The magnetization curve of the spin-2 XX chain with single-ion anisotropy

Each site n ∈ ℤ has a spin Sₙ of length 2 (ħ = 1), and

H = H₀ − h Sᶻ_total, with H₀ = Σₙ [SˣₙSˣₙ₊₁ + SʸₙSʸₙ₊₁ − 0.5 (Sᶻₙ)²].

Bound M, the ground state's Sᶻ per site, for h ≥ 0.

Bounds on energies, M and h are rounded outwards (lower ones down, upper ones up). Widths come from the printed bounds.

Let e(h) be the ground-state energy per site. At h = 1.6, the translates of

K = 0.5 (Sˣ₁Sˣ₂ + Sʸ₁Sʸ₂) + 0.5 (Sˣ₂Sˣ₃ + Sʸ₂Sʸ₃) − 0.2 (Sᶻ₁)² − 0.1 (Sᶻ₂)² − 0.2 (Sᶻ₃)² − 0.3 Sᶻ₁ − Sᶻ₂ − 0.3 Sᶻ₃

add up to H. The lowest sectors of K begin at −5.624 for total Sᶻ = 2 (15 states), −5.7195 for 3 (10), −5.697 for 4 (6) and −5.528 for 5 (3). So e(1.6) ≥ −5.720.

Below, L ≤ e comes in the same way from clusters of up to five spins, with optimized weights. These are separate certificates, which are not printed, and L(1.6) = −5.649 improves on the bound from K. A matrix-product state with ⟨H₀⟩ ≤ ε and magnetization m (both rounded safely) gives e ≤ U = ε − hm, rounded up. Reversing all spins shows that M ≥ 0 for h > 0. A ground state at h is a trial state at h′, so (h′ − h)M ≤ U(h) − L(h′), and the best h′ on each side gives the last column. A cluster certificate proves M = 2 for h > 2.501.

h | ε | m | U | L | proved M
0 | −4.7352 | 0 | −4.7352 | −4.79 | within ±0.26
0.2 | −4.7221 | 0.1307 | −4.7482 | −4.8 | 0 to 0.40
0.4 | −4.6824 | 0.2629 | −4.7875 | −4.839 | 0 to 0.52
0.6 | −4.615 | 0.3977 | −4.8536 | −4.906 | 0.13 to 0.66
0.8 | −4.518 | 0.5362 | −4.9469 | −4.995 | 0.26 to 0.80
1 | −4.389 | 0.6794 | −5.0684 | −5.114 | 0.40 to 0.94
1.2 | −4.2255 | 0.828 | −5.2191 | −5.265 | 0.56 to 1.08
1.4 | −4.0242 | 0.9828 | −5.4001 | −5.442 | 0.71 to 1.23
1.6 | −3.782 | 1.1441 | −5.6125 | −5.649 | 0.86 to 1.39
1.8 | −3.4956 | 1.3125 | −5.8581 | −5.889 | 1.04 to 1.54
2 | −3.1619 | 1.4881 | −6.1381 | −6.166 | 1.24 to 1.69
2.2 | −2.7762 | 1.6717 | −6.4539 | −6.476 | 1.43 to 1.84
2.4 | −2.326 | 1.8673 | −6.8075 | −6.82001 | 1.65 to 1.97
2.6 | −2 | 2 | −7.2 | −7.2 | 2

The trial magnetization rises at every step of this grid until it saturates.

At h = 1.2, the rows 0.8 and 1.6 give (−4.995 + 5.2191)/0.4 ≤ M ≤ (−5.2191 + 5.649)/0.4. That interval depends on the cluster as follows. The row S₁S₂S₃ beats the −5.720 of K on the same cluster, because K has simple weights in place of the optimal ones.

cluster | L(0.8) | L(1.6) | M(1.2) | width, as a part of saturation | time
S₁S₂ | −5.296 | −5.824 | 0 to 1.52 | 76% | 0.06 s
S₁S₂S₃ | −5.081 | −5.716 | 0.34 to 1.25 | 46% | 0.1 s
S₁…S₄ | −5.026 | −5.667 | 0.48 to 1.12 | 32% | 0.5 s
up to 5 spins | −4.995 | −5.649 | 0.56 to 1.08 | 26% | 2 s

The rounded table can't prove an exactly flat plateau, but it limits how wide one can be. A state of magnetization M has ⟨H₀⟩ ≥ L + hM for every row of the first table. To be a ground state it must lie at or below every trial energy, which is possible only between the fields listed here for chosen values of M.

M | ⟨H₀⟩ ≥ | lowest h | highest h
0 | −4.79 | 0 | (−4.6824 + 4.79)/0.2629 ≤ 0.41
1 | −4.042 | (−4.042 + 4.389)/(1 − 0.6794) ≥ 1.08 | (−3.4956 + 4.042)/(1.3125 − 1) ≤ 1.75